Smearing bounds for a quantum plasma of two species

Point charges Z fill space on a rigid background of charge density −3/(4πr_s³), with Coulomb forces, in Hartree units. We bound the ground-state energy per particle, ε, at r_s = 0.05, 0.3, 6 and 8.

Species | Fixed share | Z | Mass | Statistics
A | 0.3 | 1 | 1 | Bose
B | 0.7 | 2 | 8 | Fermi, two flavours

Bounds are rounded outwards (lower ones down, upper ones up) unless marked ≈, and each species' trial energy is rounded up. Gaps come from the printed numbers.

Following Lieb and Narnhofer, smear each charge over a radius R, with a share Q(y) of it within yR. By Newton's theorem that lowers the repulsion, and with the self-energies Z²α/R added the electrostatic energy is positive. Here α = (1 + ∫₀¹Q²/y² dy)/2. The background costs ZβR²/(2r_s³) more, with β = ∫₀¹y² dQ. The best R = r_s∛(Zα/β) bounds the potential energy by −cZ^(5/3)/r_s, where c = (3/2)∛(α²β).

(a) The density ∝ y³(1 − y²)² has Q = 10y⁶ − 15y⁸ + 6y¹⁰, so Q²/y² = 100y¹⁰ − 300y¹² + 345y¹⁴ − 180y¹⁶ + 36y¹⁸. Then 2α = 1 + 100/11 − 300/13 + 23 − 180/17 + 36/19 = 60992/46189, and β = 15/2 − 12 + 5 = 1/2. So ∛(α/β) = 1.097 and c ≤ 0.9028.

(b) The density ∝ y²(1 + 2y)(1 − y⁴) has Q = (9/10)y⁵ + (3/2)y⁶ − (1/2)y⁹ − (9/10)y¹⁰, so Q²/y² = (81/100)y⁸ + (27/10)y⁹ + (9/4)y¹⁰ − (9/10)y¹² − (78/25)y¹³ − (27/10)y¹⁴ + (1/4)y¹⁶ + (9/10)y¹⁷ + (81/100)y¹⁸. Then 2α = 1 + 9/100 + 27/100 + 9/44 − 9/130 − 39/175 − 9/50 + 1/68 + 1/20 + 81/1900 = 9698033/8083075, and β = 9/14 + 9/8 − 9/22 − 3/4 = 375/616. So ∛(α/β) = 0.9951 and c ≤ 0.9043.

(c) The density ∝ (1 + 5y³)(1 − y²) has Q = (40/41)y³ − (24/41)y⁵ + (100/41)y⁶ − (75/41)y⁸, so Q²/y² = (1600/1681)y⁴ − (1920/1681)y⁶ + (8000/1681)y⁷ + (576/1681)y⁸ − (10800/1681)y⁹ + (10000/1681)y¹⁰ + (3600/1681)y¹¹ − (15000/1681)y¹² + (5625/1681)y¹⁴. Then 2α = 1 + 320/1681 − 1920/11767 + 1000/1681 + 64/1681 − 1080/1681 + 10000/18491 + 300/1681 − 15000/21853 + 375/1681 = 2143100/1682681, and β = 24/41 − 120/287 + 75/41 − 60/41 = 153/287. So ∛(α/β) = 1.061 and c ≤ 0.9003.

The uniform ball has α = β = 3/5 and c = 9/10, the best of these. Here ⟨Z^(5/3)⟩ = 0.3 + 0.7 × 3.1748 = 2.5224, which one radius for all would raise to ∛(⟨Z²⟩²⟨Z⟩) = ∛(3.1² × 1.7) = 2.5374. Ideal Fermi seas bound the kinetic energy by (0.7 × 0.076446)/r_s² ≈ 0.053512/r_s². From above, fermions take the best of a Fermi sea, a polarized one and a polarized determinant of Gaussians on a bcc lattice while bosons take a Bogoliubov state or a bcc crystal of Gaussians. The species are either mixed but independent, or apart in neutral domains, and the table has each one's energy per particle.

r_s | 0.05 | 0.3 | 6 | 8
ε ≥, uniform balls of one radius | −24.27 | −7.018 | −0.3792 | −0.2847
ε ≥, (a) | −24.14 | −6.997 | −0.3781 | −0.2839
ε ≥, (b) | −24.22 | −7.009 | −0.3787 | −0.2843
ε ≥, (c) | −24.02 | −6.976 | −0.3770 | −0.2831
ε ≥, uniform balls with R ∝ ∛Z | −24.00 | −6.973 | −0.3769 | −0.2830
A mixed | −2.23 (Bogoliubov) | −0.507 (Bogoliubov) | −0.0412 (crystal) | −0.0350 (crystal)
B mixed | 3.31 (sea) | −4.761 (crystal) | −0.3980 (crystal) | −0.3031 (crystal)
ε ≤, mixed | 1.65 | −3.484 | −0.2909 | −0.2226
A apart | −3.53 (Bogoliubov) | −0.827 (Bogoliubov) | −0.0561 (Bogoliubov) | −0.0469 (crystal)
B apart | 5.72 (sea) | −4.946 (crystal) | −0.4230 (crystal) | −0.3223 (crystal)
ε ≤, apart | 2.95 | −3.710 | −0.3129 | −0.2396
best gap/(0.9⟨Z^(5/3)⟩/r_s) | 56% | 43% | 17% | 15%